Bound states of a network with eight attractive vertices and two leads

The wires are AB, AC, BD, BE, DK, EF, EG, EH, FG, FK, GI, HJ, HK, IL, JL of length 1. Half-infinite leads start at B and I. A continuous ψ has the energy ∫ψ′² + Σαψ(vertex)², with α = −1 at A, D, H, J and L; α = −1/2 at E, G and I; α = 0 at B, C, F and K. Count the levels λ = −κ² below the continuum, and bound them.

Bounds on λ and κ are rounded outwards (lower ones down, upper ones up), and for the supersolution κ coth κℓ is rounded down and κ/sinh κℓ up. Percentages and factors come from the printed bounds, and are rounded up.

For given vertex values, named after the vertices, the least energy is approached with ψ linear on the wires and nearly constant on the leads:

A² + 3B² + C² + D² + 7E²/2 + 3F² + 5G²/2 + 2H² + 3I²/2 + J² + 3K² + L² − 2AB − 2AC − 2BD − 2BE − 2DK − 2EF − 2EG − 2EH − 2FG − 2FK − 2GI − 2HJ − 2HK − 2IL − 2JL
= (C − A)² + (D − B − K)² + (3/2)(I − 2G/3 − 2L/3)² + (J − H − L)² − (2/3)(L + G + 3H/2)² + 2(B − A/2 − E/2 − K/2)² − (1/2)(A + E + K)² + 2(K − F/2 − H/2)² + (7/2)(E − 2F/7 − 2G/7 − 2H/7)² + (31/14)(F − 18G/31 − 11H/31)² + (91/62)(G + 16H/91)² + (253/182)H².

With two negative squares, there are exactly two negative levels.

Cutting every wire at its midpoint lowers all levels, and forcing ψ = 0 at a vertex's neighbours raises the lowest. Either way, each attractive vertex is left at the centre of a star, whose κ solves one equation.

vertex | cut star | pinned star
A, D, J, L | κ[2 tanh(κ/2)] = 1, κ ≤ 1.044 | unbound: Σ1/ℓ = 2 ≥ 1
E | κ[4 tanh(κ/2)] = 1/2, κ ≤ 0.506 | unbound: Σ1/ℓ = 4 ≥ 1/2
G | κ[3 tanh(κ/2)] = 1/2, κ ≤ 0.586 | unbound: Σ1/ℓ = 3 ≥ 1/2
H | κ[3 tanh(κ/2)] = 1, κ ≤ 0.84 | unbound: Σ1/ℓ = 3 ≥ 1
I | κ[1 + 2 tanh(κ/2)] = 1/2, κ ≤ 0.367 | unbound: Σ1/ℓ = 2 ≥ 1/2

So λ₁ ≥ −1.09. No pinned star binds, though the network does.

For given vertex values, the least energy plus κ²∫ψ² is a quadratic form. Its matrix Q has the diagonal α + κ×(leads) + Σκ coth κℓ and the off-diagonals −κ/sinh κℓ. At κ = 0.76, (κ coth κℓ, κ/sinh κℓ) is (1.185, 0.910) for ℓ = 1. Rounded down and applied to (24, 17, 19, 30, 26, 21, 27, 55, 43, 100, 28, 95), Q gives

A: 1.370×24 − 0.910×(17 + 19) = 0.12
B: 4.315×17 − 0.910×(24 + 30 + 26) = 0.555
C: 1.185×19 − 0.910×24 = 0.675
D: 1.370×30 − 0.910×(17 + 28) = 0.15
E: 4.240×26 − 0.910×(17 + 21 + 27 + 55) = 1.04
F: 3.555×21 − 0.910×(26 + 27 + 28) = 0.945
G: 3.055×27 − 0.910×(26 + 21 + 43) = 0.585
H: 2.555×55 − 0.910×(26 + 100 + 28) = 0.385
I: 2.630×43 − 0.910×(27 + 95) = 2.07
J: 1.370×100 − 0.910×(55 + 95) = 0.5
K: 3.555×28 − 0.910×(30 + 21 + 55) = 3.08
L: 1.370×95 − 0.910×(43 + 100) = 0.02

Such a positive vector with no negative row (a supersolution) makes Q positive semidefinite, so λ₁ ≥ −0.5776. In general Q has one negative pivot for each level below −κ². Take the pivots from A to L.

At κ = 0.752 they are 1.36, 3.69, 0.472, 1.09, 3.88, 3.33, 2.45, 2.28, 2.27, 0.999, 1.73, 0.0021, and at 0.751 the negative one is L's −0.0027, so −0.5656 ≤ λ₁ ≤ −0.5640.
At κ = 0.541 they are 1.19, 3.07, 0.144, 0.507, 2.27, 2.89, 1.75, 1.64, 1.65, 0.616, −7.30, 0.014, and at 0.54 the negative ones are K's −8.0 and L's −0.0044, so −0.2927 ≤ λ₂ ≤ −0.2916.

Against those upper bounds, κ² of the deepest cut stars overstates the binding energies by at most 94% and a factor of 3.8, and the supersolution, with κ set just above the numerical ground state's, overstates the first by at most 2.5%.